Which excitation classes a density-matrix bound needs: NaPH₂ with Na–P at 3.2 Å, (4e, 6o)

The model geometry is Cs, with these bond lengths in Å: Na–P 2.65; each P–H 1.44. Angles: H1–P–H2 92°, H1–P–Na 90°. From there Na–P is set to 3.2 Å, the pieces moving rigidly. H is the Coulomb Hamiltonian of 4 electrons in the 6 natural orbitals of a ¹A′ CASSCF/def2-SVP solution, with 12 inner orbitals (9 a′, 3 a″) kept full. This finite model is defined by its integrals in double precision, and its lower bounds say nothing about the continuum.

Orbitals (Cs labels; main atomic weights; outer means beyond the valence shells):
1 (a′): on P; P 3s 48%, P 3p 45%
2 (a′): σ(Na–P); P 3p 74%, Na 3s 23%
3 (a′): σ*(Na–P); Na 3s 63%, P 3p 26%
4 (a″): σ*(P–H); P 3p 46%, H 1s 29%, non-valence 24%
5 (a′): partly outer P d
6 (a′): outer P d

The determinant Φ with occupations |220000⟩ lies at −503.5669 hartree. E is H's lowest singlet eigenvalue, in millihartree (mEh) from there, and −E will be called the correlation energy. If operators are sorted by whether each index is filled or empty in Φ, which classes tighten the lower bound?

Energy bounds are rounded outwards (lower ones down, upper ones up). The gaps and percentages that follow come from the printed numbers.

⟨H⟩ is linear in the one- and two-electron density matrices (the moments), so its minimum under conditions that every state obeys is a lower bound, here certified in interval arithmetic. The minimizing moments are called the optimum. With annihilators a, occupations n = a†a and their total N, ⟨B†B⟩ ≥ 0 for any linear combination B of monomials aa (D), a†a† (Q) or a†a (G). For aaa (T1) or a†aa (T2), the three-electron terms cancel in ⟨B†B + BB†⟩ ≥ 0. The moments are spin-invariant, and obey the sum rules ⟨X(N − 4)⟩ = ⟨XS_z⟩ = 0 for X = 1 or a†a.

Full CI (65 ¹A′ functions) gives a state Ψ with the leading weights |220000⟩ 0.940, |202000⟩ 0.035, |020200⟩ 0.0082, |111010⟩ 0.0040, |020020⟩ 0.0024, |111001⟩ 0.0020 and occupations 1.963, 1.915, 0.080, 0.018, 0.014, 0.010. Ψ proves E ≤ −44.3499 and is numerically exact, so a lower bound's gap to that is its own slack. DQG gives E ≥ −46.99 in 0.05 s, a gap of 2.6401 mEh, or 6.0% of the correlation energy.

Write o for an annihilator on the filled orbitals 1 and 2, and v for one on the empty 3, 4, 5 and 6. The column Φ has ⟨B†B⟩, or ⟨B†B + BB†⟩, in Φ for a monomial B on distinct spin orbitals. Moments are uncertified. Barring one class of monomials from the B of DQG gives:
class | monomials | Φ | E ≥ without it | factor on the gap
oo (D) | C(4,2) = 6 | 1 | −52.76 | ×3.19
ov (D) | 4×8 = 32 | 0 | −51.97 | ×2.89
vv (D) | C(8,2) = 28 | 0 | −54.12 | ×3.70
o†o† (Q) | C(4,2) = 6 | 0 | −48.53 | ×1.58
o†v† (Q) | 4×8 = 32 | 0 | −47.48 | ×1.19
v†v† (Q) | C(8,2) = 28 | 1 | −48.53 | ×1.58
o†o (G) | 4×4 = 16 | 0 | −51.90 | ×2.86
o†v (G) | 4×8 = 32 | 0 | −75.5 | ×11.8
v†o (G) | 8×4 = 32 | 1 | −72.7 | ×10.7
v†v (G) | 8×8 = 64 | 0 | −50.37 | ×2.28

Without vv, the optimum violates D, for example on orbitals 2 [σ(Na–P)], 3 [σ*(Na–P)] and 5 [partly outer P d]. Take B₁ = a₂↓a₂↑, B₂ = a₃↓a₃↑ and B₃ = a₅↓a₅↑.
rounded mean of | Ψ | optimum
B₁†B₁ = n₂↑n₂↓ | 0.953 | 0.939
B₂†B₂ = n₃↑n₃↓ | 0.036 | 0.036
B₃†B₃ = n₅↑n₅↓ | 0.004 | 0.003
B₁†B₂ = a†₂↑a†₂↓a₃↓a₃↑ | −0.183 | −0.197
B₁†B₃ = a†₂↑a†₂↓a₅↓a₅↑ | −0.038 | −0.070
B₂†B₃ = a†₃↑a†₃↓a₅↓a₅↑ | 0.008 | −0.011
For B = B₁ + 3B₂ + 3B₃, the last column gives ⟨B†B⟩ = 0.939 + 9×0.036 + 9×0.003 − 6×0.197 − 6×0.070 − 18×0.011 = −0.510, against 0.131 in Ψ.

Without v†v†, the optimum violates Q, for example on orbitals 1 [on P], 2 [σ(Na–P)] and 3 [σ*(Na–P)]. Take B₁ = a†₃↑a†₃↓, B₂ = a†₂↑a†₂↓ and B₃ = a†₁↑a†₁↓.
rounded mean of | Ψ | optimum
B₁†B₁ = (1−n₃↑)(1−n₃↓) = 1 − n₃↑ − n₃↓ + n₃↑n₃↓ | 0.957 | 0.954
B₂†B₂ = (1−n₂↑)(1−n₂↓) = 1 − n₂↑ − n₂↓ + n₂↑n₂↓ | 0.038 | 0.043
B₃†B₃ = (1−n₁↑)(1−n₁↓) = 1 − n₁↑ − n₁↓ + n₁↑n₁↓ | 0.014 | 0.014
B₁†B₂ = a₃↓a₃↑a†₂↑a†₂↓ = a†₂↑a†₂↓a₃↓a₃↑ | −0.183 | −0.194
B₁†B₃ = a₃↓a₃↑a†₁↑a†₁↓ = a†₁↑a†₁↓a₃↓a₃↑ | −0.024 | −0.039
B₂†B₃ = a₂↓a₂↑a†₁↑a†₁↓ = a†₁↑a†₁↓a₂↓a₂↑ | 0.008 | −0.008
For B = B₁ + 4B₂ + 3B₃, the last column gives ⟨B†B⟩ = 0.954 + 16×0.043 + 9×0.014 − 8×0.194 − 6×0.039 − 24×0.008 = −0.210, against 0.275 in Ψ.

Without o†v, the optimum violates G, for example on orbitals 1 [on P], 2 [σ(Na–P)], 3 [σ*(Na–P)] and 5 [partly outer P d]. Take B₁ = a†₃↑a₂↑, B₂ = a†₂↓a₃↓ and B₃ = a†₁↑a₅↑.
rounded mean of | Ψ | optimum
B₁†B₁ = n₂↑(1−n₃↑) = n₂↑ − n₂↑n₃↑ | 0.955 | 0.936
B₂†B₂ = (1−n₂↓)n₃↓ = n₃↓ − n₂↓n₃↓ | 0.037 | 0.051
B₃†B₃ = (1−n₁↑)n₅↑ = n₅↑ − n₁↑n₅↑ | 0.004 | 0.019
B₁†B₂ = a†₂↑a₃↑a†₂↓a₃↓ = a†₂↑a†₂↓a₃↓a₃↑ | −0.183 | −0.203
B₁†B₃ = a†₂↑a₃↑a†₁↑a₅↑ = −a†₁↑a†₂↑a₅↑a₃↑ | −0.024 | −0.096
B₂†B₃ = a†₃↓a₂↓a†₁↑a₅↑ = −a†₁↑a†₃↓a₅↑a₂↓ | 0.006 | −0.003
For B = B₁ + 3B₂ + 3B₃, the last column gives ⟨B†B⟩ = 0.936 + 9×0.051 + 9×0.019 − 6×0.203 − 6×0.096 − 18×0.003 = −0.282, against 0.190 in Ψ.

Now add one three-index class to DQG. An eigenvalue is the least value of a condition's mean square over B with coefficients of norm 1, here at the DQG optimum (– if above −10⁻⁵).
class | monomials | Φ | eigenvalue | E ≥ | gap closed
ooo (T1) | C(4,3) = 4 | 1 | – | −46.99 | 0%
oov (T1) | C(4,2)×8 = 48 | 0 | – | −46.99 | 0%
ovv (T1) | 4×C(8,2) = 112 | 0 | – | −46.99 | 0%
vvv (T1) | C(8,3) = 56 | 1 | – | −46.99 | 0%
o†oo (T2) | 4×C(4,2) = 24 | 0 | – | −46.99 | 0%
o†ov (T2) | 4×4×8 = 128 | 0 | −0.0013 | −46.94 | 1.9%
o†vv (T2) | 4×C(8,2) = 112 | 1 | – | −46.99 | 0%
v†oo (T2) | 8×C(4,2) = 48 | 1 | – | −46.99 | 0%
v†ov (T2) | 8×4×8 = 256 | 0 | −0.0016 | −46.283 | 27%
v†vv (T2) | 8×C(8,2) = 224 | 0 | −0.0011 | −46.77 | 8.3%

Within v†ov, the DQG optimum violates T2, for example on orbitals 2 [σ(Na–P)] and 4 [σ*(P–H)]. For B = a†₄↓a₄↑a₂↑ (braces are anticommutators), {B†, B} = n₂↑n₄↑(1−n₄↓) + (1−n₂↑)(1−n₄↑)n₄↓ = n₄↓ + n₂↑n₄↑ − n₂↑n₄↓ − n₄↑n₄↓ has the rounded mean 0.0000 in Ψ, but −0.0004 in that optimum. Alone, this inequality gives E ≥ −46.93, closing 2.3% of the gap.

Two classes in the same B also bring their cross terms. The best six of the 21 pairs within T1 or T2:
pair | their separate shares | E ≥ | gap closed
o†vv with v†ov | 0% and 27% | −45.616 | 52%
o†ov with v†ov | 1.9% and 27% | −45.676 | 50%
v†ov with v†vv | 27% and 8.3% | −46.192 | 30%
o†oo with v†ov | 0% and 27% | −46.197 | 30%
o†ov with v†vv | 1.9% and 8.3% | −46.235 | 29%
v†oo with v†ov | 0% and 27% | −46.282 | 27%

Across o†vv and v†ov, the DQG optimum violates T2, for example on orbitals 1 [on P], 2 [σ(Na–P)], 3 [σ*(Na–P)], 4 [σ*(P–H)] and 5 [partly outer P d]. Take B₁ = a†₁↓a₅↑a₄↑, B₂ = a†₂↓a₄↑a₃↑, B₃ = a†₃↓a₄↑a₂↑ and B₄ = a†₄↓a₅↑a₁↑, with {B₂†, B₄} = {B₃†, B₄} = 0.
rounded mean of | Ψ | DQG
{B₁†, B₁} = (1−n₁↓)n₄↑n₅↑ + n₁↓(1−n₄↑)(1−n₅↑) = n₁↓ − n₁↓n₄↑ − n₁↓n₅↑ + n₄↑n₅↑ | 0.9782 | 0.9789
{B₂†, B₂} = (1−n₂↓)n₃↑n₄↑ + n₂↓(1−n₃↑)(1−n₄↑) | 0.9466 | 0.9512
{B₃†, B₃} = n₂↑(1−n₃↓)n₄↑ + (1−n₂↑)n₃↓(1−n₄↑) | 0.0451 | 0.0394
{B₄†, B₄} = n₁↑(1−n₄↓)n₅↑ + (1−n₁↑)n₄↓(1−n₅↑) | 0.0117 | 0.0113
{B₁†, B₂} = [n₄↑ + (1−n₄↑)]a†₂↓a†₅↑a₃↑a₁↓ = a†₂↓a†₅↑a₃↑a₁↓ | 0.0081 | 0.0084
{B₁†, B₃} = [n₄↑ + (1−n₄↑)]a†₃↓a†₅↑a₂↑a₁↓ = a†₃↓a†₅↑a₂↑a₁↓ | 0.0348 | 0.0375
{B₁†, B₄} = −[n₅↑ + (1−n₅↑)]a†₄↑a†₄↓a₁↓a₁↑ = −a†₄↑a†₄↓a₁↓a₁↑ | 0.0917 | 0.0982
{B₂†, B₃} = −[n₄↑ + (1−n₄↑)]a†₃↑a†₃↓a₂↓a₂↑ = −a†₃↑a†₃↓a₂↓a₂↑ | 0.1830 | 0.1870
For B = B₁ + B₂ − 6B₃ − 6B₄, the last column gives ⟨B†B + BB†⟩ = 0.9789 + 0.9512 + 36×0.0394 + 36×0.0113 + 2×0.0084 − 12×0.0375 − 12×0.0982 − 12×0.1870 = −0.1003, against 0.2718 in Ψ. Alone, this 4×4 block gives E ≥ −46.91, closing 3.0% of the gap.

Across o†ov and v†ov, the DQG optimum violates T2, for example on orbitals 1 [on P], 2 [σ(Na–P)], 3 [σ*(Na–P)] and 5 [partly outer P d]. Take B₁ = a†₂↓a₃↑a₁↑, B₂ = a†₃↓a₅↑a₂↑, B₃ = a†₁↓a₅↑a₁↑ and B₄ = a†₅↓a₅↑a₁↑, with {B₁†, B₂} = 0.
rounded mean of | Ψ | DQG
{B₁†, B₁} = n₁↑(1−n₂↓)n₃↑ + (1−n₁↑)n₂↓(1−n₃↑) = n₂↓ − n₁↑n₂↓ + n₁↑n₃↑ − n₂↓n₃↑ | 0.04740 | 0.04171
{B₂†, B₂} = n₂↑(1−n₃↓)n₅↑ + (1−n₂↑)n₃↓(1−n₅↑) | 0.03835 | 0.03966
{B₃†, B₃} = n₁↑(1−n₁↓)n₅↑ + (1−n₁↑)n₁↓(1−n₅↑) | 0.00440 | 0.00227
{B₄†, B₄} = n₁↑n₅↑(1−n₅↓) + (1−n₁↑)(1−n₅↑)n₅↓ | 0.00279 | 0.00207
{B₁†, B₃} = −[n₁↑ + (1−n₁↑)]a†₁↓a†₃↑a₅↑a₂↓ = −a†₁↓a†₃↑a₅↑a₂↓ | −0.00811 | −0.00839
{B₁†, B₄} = [n₁↑ + (1−n₁↑)]a†₃↑a†₅↓a₅↑a₂↓ = a†₃↑a†₅↓a₅↑a₂↓ | 0.00011 | 0.00005
{B₂†, B₃} = [n₅↑ + (1−n₅↑)]a†₁↓a†₂↑a₃↓a₁↑ = a†₁↓a†₂↑a₃↓a₁↑ | −0.00007 | 0.00107
{B₂†, B₄} = −[n₅↑ + (1−n₅↑)]a†₂↑a†₅↓a₃↓a₁↑ = −a†₂↑a†₅↓a₃↓a₁↑ | −0.00811 | −0.00839
{B₃†, B₄} = −[n₁↑n₅↑ − (1−n₁↑)(1−n₅↑)]a†₅↓a₁↓ = (1 − n₁↑ − n₅↑)a†₅↓a₁↓ | 0.00007 | 0.00071
For B = B₁ − B₂ + 4B₃ − 5B₄, the last column gives ⟨B†B + BB†⟩ = 0.04171 + 0.03966 + 16×0.00227 + 25×0.00207 − 8×0.00839 − 10×0.00005 − 8×0.00107 − 10×0.00839 − 40×0.00071 = −0.01904, against 0.07658 in Ψ. Alone, this 4×4 block gives E ≥ −46.97, closing 0.8% of the gap.

From the best pair, classes are added according to the eigenvalue that they expose at the last optimum.
added | eigenvalue | spin-adapted operators | E ≥ | gap over −E | DQG gap closed | seconds
o†vv, v†ov | −0.0033 | 140 | −45.616 | 2.9% | 52% | 0.1
o†ov | −0.0021 | 188 | −44.965 | 1.4% | 77% | 0.2
o†oo | −0.00089 | 198 | −44.792 | 1.0% | 83% | 0.2
v†oo | −0.00033 | 218 | −44.700 | 0.79% | 87% | 0.2
v†vv | −0.00031 | 306 | −44.3939 | 0.099% | 98% | 0.4
ooo, oov, ovv, vvv | not calculated | 396 | −44.3927 | 0.097% | 98% | 0.4

With 35% of the operators, o†vv and v†ov bring 53% of what all of T1 and T2 bring.